Bottom of the lowest band, from local energies, in a one-dimensional lattice with a centre of inversion

A particle in the infinite continuum has H = −∇² + V, where

V = −C₁
C₁ = cos x

Here x is the position times the lattice's wave number b, and energies are in units of ħ²b²/2m. Bound the least energy E₀, which is measured from V's mean.

Bounds are rounded outwards (lower ones down, upper ones up). Percentages come from the printed numbers.

Term by term, V ≥ v = −(1×1) = −1. To improve on E₀ ≥ −1, write H = (∇ + ∇S)†·(∇ + ∇S) + ε, with S real and periodic. Here ε = V + ∇²S − |∇S|² is the local energy of exp(−S). The first term is nonnegative and annihilates exp(−S), so min ε ≤ E₀ ≤ max ε (Barta).

Build S from C₁. Each symmetrized wave C below has −∇²C = tC, so its coefficient in ∇Cᵢ·∇Cⱼ is that in CᵢCⱼ times (tᵢ + tⱼ − t)/2.

wave | t | size at most
C₁ | 1 | 1
C₂ = cos 2x | 4 | 1

C₁² = 1/2 + (1/2) C₂, so |∇C₁|² = 1/2 − (1/2) C₂

For S = s₁C₁, ε has mean −0.5 s₁², and its terms include C₁ times −1 − s₁.

The coefficient −1 would make ∇²S cancel V. Tuned for a term-by-term estimate, S = −0.5 C₁ gives
ε = −0.125 − 0.5 C₁ + 0.125 C₂.
The waves add up to at most 0.6250 in size, so E₀ ≥ −0.750.

Tuned for the true minimum, S = −0.57 C₁ gives
ε = −0.16245 − 0.43 C₁ + 0.16245 C₂.
Subdivision proves −0.468 ≤ ε ≤ 0.44 everywhere.

Since min ε is concave in S, it can be maximized numerically, and then proved by subdivision. The listed waves join S in order of their terms' sizes in the last ε above. The shortfall is measured from the upper end of −0.3784893 ≤ E₀ ≤ −0.3784892, which Ritz's method and a Schur complement give in 59 fully symmetric functions (the ground state is positive, so it has that symmetry).

waves in S | rounded coefficient of C₁ | E₀ ≥ | relative shortfall | time
C₁ | −0.57 | −0.468 | 24% | 6 ms
+ C₂ | −0.73 | −0.405 | 7.0% | 12 ms
+ 2 more from the previous row's ε | −0.83 | −0.3823 | 1.0% | 8 ms
+ 4 more from the previous row's ε | −0.85 | −0.378543 | 0.014% | 29 ms

The dual of the first row minimizes the energy over densities subject only to the uncertainty relation ⟨−∇²⟩ ≥ (1/4) ⟨C₁⟩²/⟨1/2 − (1/2) C₂⟩. These means are uncertified:

mean of | relaxed density | ground state
C₁ | 0.65 | 0.61
−∇² | 0.19 | 0.23

Second-order perturbation theory gives −1²×(1/2)/1 ≈ −0.5000, which is provably too low, by about 32% of |E₀|.